Moment hierarchy for the spin-1/2 Heisenberg model on a modulated dice lattice, J = (1, 0.5, 0.4, −1)

Spins 1/2 sit on an infinite dice lattice with a periodic pattern of couplings. Its 2D cell has nine sites (A, B1, B2, C1 to C3, D1 to D3), and D2(0,1) is D2 shifted by (0,1) cells. Each cell's 18 bonds form four symmetry classes:
class 1, J₁ = 1: A–C1, A–C2, A–C3 (making three-arm stars)
class 2, J₂ = 0.5: A–D1, A–D2(0,1), A–D3 (making three-arm stars)
class 3, J₃ = 0.4: B1–D1, B1–D2, B1–D3(1,−1), B2–D1(−1,0), B2–D2, B2–D3 (making a connected net)
class 4, J₄ = −1: B1–C1, B1–C2(0,−1), B1–C3(1,−1), B2–C1, B2–C2(−1,0), B2–C3(0,−1) (making a connected net)
H = Σ J Sᵢ·Sⱼ counts each bond once, with ħ = 1. Bound the ground-state energy per site, e.

Bounds and proved ranges are rounded outwards (lower ends down, upper ends up). Gaps and percentages come from the printed numbers.

Let c₁, c₂, c₃, c₄ be the means of ⟨S·S⟩ over each class. Then e = (1/3)c₁ + (1/6)c₂ + (4/15)c₃ − (2/3)c₄. Adding angular momenta shows −c₄ ≥ −1/4 on a bond, 3c₃ ≥ −5/4 on a three-arm star (B1, D1, D2, D3(1,−1)), 3c₁ + c₂ ≥ −3/2 on a four-arm star (A, C1, C2, C3, D1) and 3c₁ + 3c₂ ≥ −2 on a six-arm star (A, C1, C2, C3, D1, D3, D2(0,1)). Multiplying by 2/3, 4/45, 1/12 and 1/36 and summing gives e ≥ −0.4584.

Any state bounds e from above. These repeat a unit along the given cell vectors, perhaps with commuting or disjoint gates on top, so that interval arithmetic can evaluate them on the infinite lattice.
optimized unit | repeated by | e ≤
nine unentangled spins | (1,0) (0,1) | −0.2806
nine spins with 18 commuting gates exp(−iθSᶻSᶻ), one a bond, in local axes | (1,0) (0,1) | −0.3343
one 16-site and one 11-site cluster | (1,0) (1,−3) | −0.3377
one 16-site and one 11-site cluster joined by six 4-site and one 3-site gate | (1,0) (1,−3) | −0.3428

The matrix ⟨P†Q⟩ over any list of operators is positive semidefinite in every state. A ground state averaged over symmetries keeps its energy, so entries can be equated under translations and 6 point operations, and many vanish or coincide by spin symmetries and time reversal. Optimizing over the remaining entries, or moments, is a semidefinite program, whose dual certificate is verified in interval arithmetic. Lists are centred on A, B1, C1 and D1, with 1 included, and reach is the sum of an operator's sites' distances from the centre, in bonds. For example, with A, C1, D1 as sites 0 to 2, the matrix's real part, summed over components, includes
P \ Q | S₀ | S₁ | S₂ | iS₀×S₁ | iS₀×S₂
S₀ | 3/4 | c₁ | c₂ | −c₁ | −c₂
S₁ | c₁ | 3/4 | ⟨S₁·S₂⟩ | c₁ | 0
S₂ | c₂ | ⟨S₁·S₂⟩ | 3/4 | 0 | c₂
iS₀×S₁ | −c₁ | c₁ | 0 | 3/8 − (1/2)c₁ | (1/2)⟨S₁·S₂⟩
iS₀×S₂ | −c₂ | 0 | c₂ | (1/2)⟨S₁·S₂⟩ | 3/8 − (1/2)c₂

rung | operators added (how many at each centre) | moments | e ≥ | relative gap to −0.3428 | uncertified c₁, c₂, c₃, c₄ | seconds
1 | Sᵢ to reach 1 (7+7+4+4) | 14 | −0.8419 | 146% | −0.65, 0.10, −0.59, 0.73 | <0.1
2 | Sᵢ to reach 3 (31+31+25+25) | 83 | −0.8419 | 146% | −0.65, 0.10, −0.59, 0.73 | <0.1
3 | Sᵢ·Sⱼ on bonds to reach 3 (18+18+18+18) | 154 | −0.4513 | 32% | −0.50, −0.03, −0.48, 0.23 | <0.1
4 | Sᵢ×Sⱼ on bonds to reach 3 (18+18+18+18) | 292 | −0.3811 | 11% | −0.38, −0.06, −0.36, 0.22 | 0.1
5 | rank-2 SᵢSⱼ on bonds to reach 3 (18+18+18+18) | 292 | −0.3811 | 11% | −0.38, −0.06, −0.36, 0.22 | 0.1
6 | products of spins two steps apart to reach 2 (63+63+45+45) | 909 | −0.3665 | 6.9% | −0.38, −0.02, −0.35, 0.21 | 0.6
7 | three-spin products to reach 2 (60+60+12+12) | 1063 | −0.3625 | 5.7% | −0.38, 0.01, −0.36, 0.21 | 0.9
8 | Sᵢ to reach 4 (43+43+49+49); Sᵢ·Sⱼ on bonds to reach 5 (42+42+39+39); Sᵢ×Sⱼ on bonds to reach 5 (42+42+39+39); rank-2 SᵢSⱼ on bonds to reach 5 (42+42+39+39); three-spin products to reach 4 (132+132+84+84) | 4163 | −0.3573 | 4.2% | −0.39, 0.04, −0.35, 0.21 | 24
Rank 2 is the symmetric traceless part of the tensor product, and pairs two steps apart get all three products. Three-spin products live on connected triples, as Sᵢ(Sⱼ·Sₖ) and Sᵢ·(Sⱼ×Sₖ). The levels of a three-arm star require 3c₁ ≥ −1.25, but rungs 1, 2 and 3 have −1.95, −1.95 and −1.50. Rung 4 has −1.14.

Starting from rung 7's −0.3625, each group of operators is either dropped or extended by one shell, and the extensions' gains were used to choose rung 8:
operators | e ≥ if dropped | next reach (how many) | moments | e ≥ if extended
Sᵢ | −0.3672 | 4 (43+43+49+49) | 1611 | −0.3617
Sᵢ·Sⱼ on bonds | −0.3631 | 5 (42+42+39+39) | 1419 | −0.3620
Sᵢ×Sⱼ on bonds | −0.3662 | 5 (42+42+39+39) | 1773 | −0.3608
rank-2 SᵢSⱼ on bonds | −0.3625 | 5 (42+42+39+39) | 2129 | −0.3625
products of spins two steps apart | −0.3689 | not run | – | –
three-spin products | −0.3665 | 3 (108+108+72+72) | 1428 | −0.3601
Dropping products of spins two steps apart costs most, 0.0064 or 32% of that rung's gap. Of the extensions that were run, that of three-spin products gains most, 0.0024 or 12% of that rung's gap. Adding Sᵢ·Sⱼ on bonds gained 0.3906 at first, but only 0.0006 of that is lost by dropping them now.

Rung 8 raises the −0.4584 worked out above to −0.3573, with a separate certificate that isn't printed. So −0.3573 ≤ e ≤ −0.3428, which is 0.0622 to 0.0767 below the unentangled state's −0.2806. Diagonalizing 18 sites with periods (1,0) (1,−2) gives an uncertified −0.3515. Minimizing and maximizing a mean under rung 7 and e ≤ −0.3428 bounds it too.
symmetry-averaged mean | rung 8, uncertified | best trial state | proved range
c₁ | −0.390 | −0.410 | −0.417 to −0.214
c₂ | 0.042 | 0.107 | −0.259 to 0.225
c₃ | −0.354 | −0.333 | not run
c₄ | 0.210 | 0.203 | 0.149 to 0.244
S·S on A–B1 (2 steps) | −0.136 | not run | −0.255 to 0.027
S·S on A–D2 (3 steps) | 0.153 | not run | ≥ −0.213
S·S on A–C1(0,1) (3 steps) | −0.091 | not run | −0.328 to 0.237
S·S on A–A(1,0) (4 steps) | 0.040 | not run | not run
S·S on A–B1(1,0) (4 steps) | −0.097 | not run | not run

At other values of the spin S, rung 7 and a state with commuting gates, its repeating unit and angles chosen afresh for each row, give these bounds, beside the rung's uncertified means, all divided by S²:
S | e/S² ≥ | e/S² ≤ | relative gap | c₁ | c₂ | c₃ | c₄ | S·S on A–B1
1 | −1.2811 | −1.2120 | 5.7% | −1.19 | 0.08 | −1.11 | 0.90 | −0.60
3/2 | −1.2244 | −1.1797 | 3.8% | −1.08 | 0.11 | −1.01 | 0.92 | −0.64
2 | −1.1971 | −1.1646 | 2.8% | −1.03 | 0.13 | −0.95 | 0.93 | −0.66
5/2 | −1.1812 | −1.1559 | 2.2% | −0.99 | 0.13 | −0.92 | 0.94 | −0.68
3 | −1.1708 | −1.1501 | 1.8% | −0.97 | 0.13 | −0.90 | 0.95 | −0.68